A sum of squares for two coupled anharmonic coordinates

(a) A particle in two dimensions has H = −∇² + V with V = x⁴ + y⁴/2 − xy (ħ²/2m = 1). E₀ is its lowest energy. Enclose E₀ between a sum of squares and a Gaussian.
(b) As in (a), with V = x⁴ + 9y⁴ − xy.

Bounds are rounded outwards (lower ones down, upper ones up). Gaps and percentages come from the rounded numbers as printed.

(a) For any real vector field W, H = ΣAᵢ†Aᵢ + U with Aᵢ = ∂ᵢ + Wᵢ and U = V + div W − |W|². So E₀ ≥ min U.

W = (x/2, y/2) has div W = 1 and |W|² = x²/4 + y²/4, so
  U = x⁴ + y⁴/2 − x²/4 − xy − y²/4 + 1
    = (x² − y²/2 − 1/8)² + (1/4)(y² − 3/4)² + (xy − 1/2)² + 19/32
and E₀ ≥ 19/32 > 0.59.

W = (x − y/4, 3y/4 − x/4) has div W = 7/4 and |W|² = 17x²/16 − 7xy/8 + 5y²/8, so
  U = x⁴ + y⁴/2 − 17x²/16 − xy/8 − 5y²/8 + 7/4
    = (x² − y²/8 − 17/32)² + (31/64)(y² − 97/124)² + (1/4)(xy − 1/4)² + 2293/1984
and E₀ ≥ 2293/1984 > 1.15.

Upper bound. Let ψ² be Gaussian with covariance C = [[α, κ], [κ, β]] and mean 0, so that its kinetic energy is tr C⁻¹/4. Here ⟨V⟩ = 3α² + 3β²/2 − κ. With α = 2/5, β = 2/5 and κ = 3/50, E₀ ≤ (250/391 + 250/391) + (12/25 + 6/25 − 3/50) = 37903/19550 < 1.94.

So 1.15 ≤ E₀ ≤ 1.94, a gap of 39% of the zero-point energy (2.04). Numerically (uncertified) E₀ ≈ 1.868. On the same scale the lower bounds 0.59 and 1.15 miss it by 63% and 35%, and the upper by 3.5%.

(b) W = (x, y) has div W = 2 and |W|² = x² + y², so
  U = x⁴ + 9y⁴ − x² − xy − y² + 2
    = (x² − y²/2 − 1/2)² + (35/4)(y² − 3/35)² + (xy − 1/2)² + 201/140
and E₀ ≥ 201/140 > 1.43.

W = (x, 2y) has div W = 3 and |W|² = x² + 4y², so
  U = x⁴ + 9y⁴ − x² − xy − 4y² + 3
    = (x² − y²/2 − 1/2)² + (35/4)(y² − 9/35)² + (xy − 1/2)² + 269/140
and E₀ ≥ 269/140 > 1.92.

W = (x − y/6, 7y/3 − x/6) has div W = 10/3 and |W|² = 37x²/36 − 10xy/9 + 197y²/36, so
  U = x⁴ + 9y⁴ − 37x²/36 + xy/9 − 197y²/36 + 10/3
    = (x² − y²/4 − 37/72)² + (143/16)(y² − 25/78)² + (1/2)(xy + 1/9)² + 6023/2808
and E₀ ≥ 6023/2808 > 2.14.

Upper bound. Here ⟨V⟩ = 3α² + 27β² − κ. With α = 1/3, β = 1/6 and κ = 0, E₀ ≤ (3/4 + 3/2) + (1/3 + 3/4) = 10/3 < 3.34.

So 2.14 ≤ E₀ ≤ 3.34, a gap of 36% of the zero-point energy (3.30). Numerically (uncertified) E₀ ≈ 3.259. On the same scale the lower bounds 1.43, 1.92 and 2.14 miss it by 55%, 41% and 34%, and the upper by 2.5%.